Relaxation rate of a birth–death process with division

A count n = 0, 1, 2, … rises by one at rate b(n) = 0.5 + 6n (inflow + division) and falls by one at rate d(n) = 6n + 0.05n(n − 1)(n − 2) (decay + three-body loss). Bound the generator's gap Δ, with no cut-off on n.

Bounds are rounded outwards (lower ones down, upper ones up), and the constant B in Hardy's inequality is rounded up. Percentages come from the printed bounds.

For any observable f, the differences f(n+1) − f(n) decay under a tridiagonal matrix whose row n is −d(n), a(n) = b(n) + d(n+1), −b(n+1). Constants drop out, so its lowest level is Δ. A positive trial vector with successive ratios v(n) gives Chen's Barta-type bound Δ ≥ inf κ(n), κ = a(n) − d(n)/v(n−1) − b(n+1)v(n).
With v = 1, κ = 0.15n² − 0.15n, and runs 0, 0, 0.3, 0.9, 1.8, 3, …. Its least value is at n = 0, and gives no bound.

From π(n+1)/π(n) = b(n)/d(n+1), the equilibrium π runs 0.81, 0.068, 0.037, 0.025, 0.018, 0.014, 0.0099, 0.0069, 0.0045, 0.0028, …, with median 0. Hardy's inequality gives Δ ≥ 1/(4B), where B is the largest product of a tail's probability and the resistance Σ1/(πb) between it and the median. From the unrounded π, the largest is 0.0842 × 6.92 for n ≥ 3. So Δ ≥ 1/(4 × 0.583) ≥ 0.428.

To force κ ≥ x, take p(n) = b(n+1)v(n) from the pivots p(n) = a(n) − x − b(n)d(n)/p(n−1):
n | b | d | a | p at x = 1.25, rounded down | at 1.27, up
0 | 0.5 | 0 | 6.5 | 5.25 | 5.23
1 | 6.5 | 6 | 18.5 | 9.821 | 9.774
2 | 12.5 | 12 | 30.8 | 14.27 | 14.19
3 | 18.5 | 18.3 | 43.7 | 18.72 | 18.58
4 | 24.5 | 25.2 | 57.5 | 23.26 | 23.01
5 | 30.5 | 33 | 72.5 | 27.97 | 27.49
6 | 36.5 | 42 | 89 | 32.94 | 31.97
7 | 42.5 | 52.5 | 107.3 | 38.31 | 36.24
8 | 48.5 | 64.8 | 127.7 | 44.41 | 39.71
9 | 54.5 | 79.2 | 150.5 | 52.05 | 40.54
10 | 60.5 | 96 | 176 | 63.16 | 31.47
11 | 66.5 | 115.5 | 204.5 | 81.64 | −40.83
12 | 72.5 | 138 | 236.3 | – | –
As p(11) ≥ b(12), continue with v = 1. Then κ(12 + j) − 1.25 ≥ 0.15j² + 3.45j + 18.55 ≥ 0, so Δ ≥ 1.25. The pivot −40.83 shows that a finite block has a level at or below 1.27, so Δ ≤ 1.27.

The same two tests, with x optimized:
pivots kept | tail v | Δ ≥ | Δ ≤ | width over the best upper bound | seconds
3 | 1 | 0.103 | 2.76 | 211% | 0.03
5 | 1 | 0.549 | 1.83 | 102% | 0.03
8 | 1 | 1.13 | 1.38 | 20% | 0.04
10 | 1 | 1.235 | 1.291 | 4.4% | 0.04
13 | 1 | 1.2577 | 1.2614 | 0.29% | 0.03
15 | 1 | 1.25875 | 1.25917 | 0.033% | 0.03
18 | 1 | 1.25885 | 1.25887 | 0.0016% | 0.04

So 1.25885 ≤ Δ ≤ 1.25887, a width of 0.0016% of the upper bound. Hardy reaches 34% of that bound. The test function n has ⟨b⟩/Var n ≈ 3.858/2.335, about 1.31 times that bound (uncertified).